Spectral gap of a quantum graph with ten vertices and 18 wires

The wires are BE, DE, DJ, GJ of length 1; AB, BH, CF, FH, IJ of length 2; BD, EF, GI of length 3; AC, AH, BC, DG, DH, FI of length 4. The Hamiltonian is −d²/dx², with ψ continuous and outgoing slopes that add up to zero at each vertex, so λ₁ = 0. Bound the gap λ₂. Does deleting a wire raise it or lower it?

Bounds are rounded outwards (lower ones down, upper ones up). Percentages and ratios come from the printed bounds.

No single cut disconnects the graph, so rearrangement compares it with a ring of the same length 47: λ₂ ≥ 4π²/2209 ≥ 0.0178.

From above, take ψ linear on each wire, with A = −8, B = −3, C = −7, D = 4, E = 0, F = −2, G = 11, H = −4, I = 11, J = 9.

wire | ℓ | ∫ψ′² | ∫ψ | ∫ψ²
AB | 2 | 25/2 | −11 | 194/3
AC | 4 | 1/4 | −30 | 676/3
AH | 4 | 4 | −24 | 448/3
BC | 4 | 4 | −20 | 316/3
BD | 3 | 49/3 | 3/2 | 13
BE | 1 | 9 | −3/2 | 3
BH | 2 | 1/2 | −7 | 74/3
CF | 2 | 25/2 | −9 | 134/3
DE | 1 | 16 | 2 | 16/3
DG | 4 | 49/4 | 30 | 724/3
DH | 4 | 16 | 0 | 64/3
DJ | 1 | 25 | 13/2 | 133/3
EF | 3 | 4/3 | −3 | 4
FH | 2 | 2 | −6 | 56/3
FI | 4 | 169/4 | 18 | 412/3
GI | 3 | 0 | 33 | 363
GJ | 1 | 4 | 10 | 301/3
IJ | 2 | 2 | 20 | 602/3
all | 47 | 2159/12 | 19/2 | 5299/3

With its mean removed, λ₂ ≤ (2159/12)/(5299/3 − (19/2)²/47) = 5969/58537 ≤ 0.1020.

On all such functions, ∫ψ′² − 0.099∫ψ² has the diagonal (0.67, 2.187, 0.67, 2.404, 2.168, 1.220, 1.319, 1.104, 0.7863, 2.368) and the off-diagonals −1.0165 for ℓ = 1, −0.533 for ℓ = 2, −0.3828 for ℓ = 3 and −0.316 for ℓ = 4. Of its pivots 0.670, 1.76, 0.338, 2.28, 0.458, −1.88, 1.30, 4.78, 0.653, 0.061, one is negative, so these functions' gap exceeds 0.099. The rest of a general ψ vanishes at the vertices, adds its energy without a cross term, and costs at least π²/16. By Cauchy–Schwarz, 1/λ₂ ≤ 1/0.099 + 16/π², so λ₂ ≥ 0.08530. Dividing the wires into equal elements, the same two arguments give:

length | nodes | lower | upper | width/upper | time
1 | 39 | 0.09315 | 0.09405 | 0.96% | 3 ms
1/2 | 86 | 0.09327 | 0.09350 | 0.25% | 6 ms
1/4 | 180 | 0.093306 | 0.093362 | 0.060% | 30 ms
1/8 | 368 | 0.093313 | 0.093328 | 0.016% | 0.1 s

On a wire of length ℓ, a solution of energy k² is fixed by its end values, which allows an exact count. The number of levels below k² is Σ⌊kℓ/π⌋ plus the number of negative Gaussian pivots of the vertex matrix with diagonal Σ cot kℓ and off-diagonals −1/sin kℓ.

Here every kℓ is below π, so only the pivots count.

k | pivots, A to J | count
0.30547 | 2.16, 5.75, 0.986, 7.38, 1.15, −11.0, 4.22, 13.7, 2.10, 0.00040 | 1
0.30548 | 2.16, 5.75, 0.986, 7.38, 1.15, −11.0, 4.22, 13.7, 2.10, −0.00014 | 2

The count alone gives 0.0933119 ≤ λ₂ ≤ 0.0933181, and its lower bound is 5.2 times the first one. The elements' best lower bound is sharper, so in all 0.093313 ≤ λ₂ ≤ 0.0933181.

Deleting a wire removes both a connection and some length. The same count is repeated for each wire.

deleted | trial ψ at its vertices | new λ₂ ≥ | new λ₂ ≤ | change of midpoint
FI | −2, 11 | 0.071631 | 0.071632 | −23%
DH | 4, −4 | 0.084343 | 0.084344 | −9.6%
BD | −3, 4 | 0.082831 | 0.082832 | −11%
DG | 4, 11 | 0.099735 | 0.099736 | +6.9%
AB | −8, −3 | 0.081768 | 0.081769 | −12%
CF | −7, −2 | 0.075415 | 0.075416 | −19%
DJ | 4, 9 | 0.061026 | 0.061028 | −35%
AH | −8, −4 | 0.097729 | 0.097731 | +4.7%
BC | −3, −7 | 0.097258 | 0.097260 | +4.2%
DE | 4, 0 | 0.070971 | 0.070972 | −24%
BE | −3, 0 | 0.078540 | 0.078541 | −16%
EF | 0, −2 | 0.092218 | 0.092219 | −1.2%
FH | −2, −4 | 0.091629 | 0.091630 | −1.8%
GJ | 11, 9 | 0.089921 | 0.089922 | −3.6%
IJ | 11, 9 | 0.10120 | 0.10122 | +8.5%
AC | −8, −7 | 0.10653 | 0.10654 | +14%
BH | −3, −4 | 0.094373 | 0.094375 | +1.1%
GI | 11, 11 | 0.11241 | 0.11242 | +20%

Among these, the largest rise is 20%, for GI, and the largest fall is 35%, for DJ.